Choosing moments to bound the energy of a C₁₁H₁₁ radical with one pentagon in the Hubbard model

The molecule is C₁₁H₁₁, with the SMILES [CH2]C(=C)C1=CC=CC1=CC=C. Its 11 carbons, numbered in that order, have one π orbital each, and the 11 bonds are 1–2–3, 4–5–…–11, 2–4 and 4–8. The Hamiltonian is H = −t Σ hᵢⱼ + U Σ nᵢ↑nᵢ↓, where hᵢⱼ = Σσ (c†ᵢσ cⱼσ + h.c.) hops along a bond. Here t = 1 and U = 2, so energies are in units of t.

E₀ is the lowest energy of this finite lattice model with 11 π electrons. Which of 10 families of constraints raise a lower bound on it most cheaply?

Bounds are rounded outwards (lower ones down, upper ones up), and in the table of candidates, shares between 1.5% and 2% are rounded down. Unless stated otherwise, gaps and percentages come from the printed numbers.

The Hückel levels are −2.315, −1.624, −1.414, −0.767, −0.514, 0, 0.157, 1.112, 1.414, 1.776 and 2.176, so 11 free electrons leave an open shell, with one in the orbital at 0, at a total of −13.27. With the interaction, the best determinant found gives E₀ ≤ −8.095, and a Lanczos vector of spin 1/2 over 213,444 determinants gives E₀ ≤ −8.795. Their difference, 0.700, serves as the correlation energy.

A ground state chosen with total Sᶻ = ½ makes the matrix ⟨A†B⟩ positive semidefinite for A, B in any list of operators, and has ⟨A†(Σnᵢ − 11)⟩ = ⟨A†(Sᶻ − ½)⟩ = 0, so the least ⟨H⟩ under these conditions is a lower bound. The first list has 1, cᵢσ, nᵢ, nᵢ↑nᵢ↓, cᵢ↑cᵢ↓, the spins Sᵢ and their adjoints. Averaging over the symmetry (1↔3) leaves 625 unknown moments, and the bound is −13.073. No state has the optimal moments found. They make atom 10 empty, single and double with probabilities p₀ = 0.000, p₁ = 1.000 and p₂ = 0.000, for which Cauchy–Schwarz limits √(⟨h₉,₁₀⟩² + ⟨h₁₀,₁₁⟩²) to √(8p₁)(√p₀ + √p₂) = 0.00, yet they have √(1.011² + 1.705²) = 1.98.

At atom 2 the equations of motion are
  [c₂↑, H] = −c₁↑ − c₃↑ − c₄↑ + 2n₂↓c₂↑,
  [n₂↓c₂↑, H] = 2n₂↓c₂↑ − (n₂↓c₁↑ − S⁻₂c₁↓ + c†₁↓c₂↑c₂↓) − (n₂↓c₃↑ − S⁻₂c₃↓ + c†₃↓c₂↑c₂↓) − (n₂↓c₄↑ − S⁻₂c₄↓ + c†₄↓c₂↑c₂↓).
They suggest some of these 10 candidates, each taken together with adjoints, spin-rotated images and i ↔ j:
- Hubbard operators: nᵢ↓cᵢ↑ on the 11 atoms
- bond hops: c†ᵢσ cⱼσ′ on the 11 bonds
- bond pairs: cᵢσ cⱼσ′ on the 11 bonds
- spin-dressed electrons: Sᶻᵢcⱼ↑ + S⁻ᵢcⱼ↓ on the 11 bonds
- charge-dressed electrons: nᵢcⱼ↑ on the 11 bonds
- spin-3/2 operators: S⁺ᵢcⱼ↓ on the 11 bonds
- electron triples: cᵢ↑cᵢ↓cⱼ↑ on the 11 bonds
- distant spin dressings: Sᶻᵢcₖ↑ + S⁻ᵢcₖ↓ on the 14 pairs i, k two bonds apart
- distant charge dressings: nᵢcₖ↑ on the 14 pairs i, k two bonds apart
- two-site density matrices: ρ ⪰ 0 on the 11 bonds

Each round tries every candidate left. The table gives the share of the remaining gap that it closes, and in brackets the moments that it adds. Of those that close at least 2% and a third of the round's largest share, the best per added moment is kept. A row ends when its family is kept, and too large means over 3500 moments. We stop after five rounds. Figures for sets whose bounds aren't printed use unrounded values.

candidate | round 1 | round 2 | round 3 | round 4 | round 5
Hubbard operators | 85% (274) | 77% (214)
bond hops | 76% (1186) | 62% (1146) | 6% (1146) | 11% (1033)
bond pairs | 48% (477) | 30% (437) | 0% (437) | 0.3% (399) | 5% (360)
spin-dressed electrons | 0% (763) | 42% (703) | 59% (1027)
charge-dressed electrons | 56% (726) | 32% (666) | 16% (990) | 10% (1567) | too large
spin-3/2 operators | <0.1% (1106) | 7% (1056) | 1.6% (1380) | too large | too large
electron triples | 0% (482) | 8% (442) | 0% (442) | 0% (416) | 1% (390)
distant spin dressings | 0% (1078) | 14% (1078) | 42% (1393) | too large | too large
distant charge dressings | 6% (1015) | 5% (1015) | 11% (1315) | too large | too large
two-site density matrices | 37% (60)

round | added | moments | largest block | seconds for the kept set | E₀ ≥ | gap/correlation energy
1 | two-site density matrices | 685 | 29 | 1.1 | −11.486 | 384%
2 | Hubbard operators | 899 | 29 | 1.2 | −9.421 | 89%
3 | spin-dressed electrons | 1926 | 40 | 5.5 | −9.050 | 36%
4 | bond hops | 2959 | 69 | 19 | −9.023 | 33%
5 | bond pairs | 3319 | 69 | 24 | −9.012 | 31%

The spin-dressed electrons work together with the two-site density matrices: they raise the bound by under 0.001 in round 1, but by 1.139 in round 2. Once the Hubbard operators are in, the gain from bond hops falls from 1.676 to 0.034. Leaving one family out of the final set multiplies its gap by 1.04 (two-site density matrices), 1.66 (Hubbard operators), 2.5 (spin-dressed electrons), 1.17 (bond hops) and 1.05 (bond pairs).

Here are some uncertified moments of the optima found, beside the symmetry-averaged trial state's. Some spin correlations are left out.

moment | round 1 | round 2 | round 5 | trial state
⟨n₁⟩ | 0.995 | 0.997 | 0.993 | 1.008
⟨n₂⟩ | 1.003 | 0.990 | 0.992 | 1.002
⟨n₄⟩ | 1.020 | 1.017 | 1.050 | 1.054
⟨n₅⟩ | 1.008 | 1.014 | 1.032 | 1.040
⟨n₆⟩ | 0.996 | 1.016 | 1.033 | 1.032
⟨n₇⟩ | 1.009 | 1.012 | 1.046 | 1.062
⟨n₈⟩ | 1.004 | 1.016 | 1.004 | 0.995
⟨n₁↑n₁↓⟩ | 0.055 | 0.075 | 0.093 | 0.110
⟨n₂↑n₂↓⟩ | 0.060 | 0.177 | 0.177 | 0.187
⟨n₄↑n₄↓⟩ | 0.069 | 0.148 | 0.197 | 0.214
⟨n₅↑n₅↓⟩ | 0.068 | 0.141 | 0.174 | 0.195
⟨n₆↑n₆↓⟩ | 0.063 | 0.149 | 0.178 | 0.191
⟨n₇↑n₇↓⟩ | 0.069 | 0.132 | 0.179 | 0.204
⟨n₈↑n₈↓⟩ | 0.061 | 0.165 | 0.179 | 0.185
⟨h₁₂⟩ | 1.128 | 1.195 | 1.162 | 1.195
⟨h₂₄⟩ | 1.104 | 0.827 | 0.841 | 0.749
⟨h₄₅⟩ | 1.185 | 1.123 | 1.244 | 1.387
⟨h₄₈⟩ | 0.792 | 0.878 | 0.810 | 0.743
⟨h₅₆⟩ | 1.221 | 1.155 | 1.052 | 0.932
⟨h₆₇⟩ | 1.291 | 1.224 | 1.338 | 1.465
⟨h₇₈⟩ | 1.087 | 1.000 | 0.938 | 0.840
⟨S₁·S₂⟩ | – | – | −0.255 | −0.257
⟨S₂·S₄⟩ | – | – | −0.119 | −0.082
⟨S₄·S₅⟩ | – | – | −0.277 | −0.297
⟨S₄·S₈⟩ | – | – | −0.113 | −0.068
⟨S₅·S₆⟩ | – | – | −0.200 | −0.127
⟨S₆·S₇⟩ | – | – | −0.319 | −0.337

With the multipliers checked in interval arithmetic, the families kept give −9.012 ≤ E₀ ≤ −8.795. For other values of U, here is the bracket with the first list and Hubbard operators, and the share of it that one more family closes. Families that would need 1800 moments or more in the original model are left out.

U | 1 | 4 | 8 | 16
E₀ ≤ | −10.815 | −6.002 | −3.427 | −1.784
E₀ ≥ | −11.046 | −7.121 | −4.566 | −2.545
bond pairs | 0% | 0% | 0% | 0.1%
electron triples | 0% | 0% | 0% | 0%
two-site density matrices | 3% | 0.1% | 0.2% | 0.3%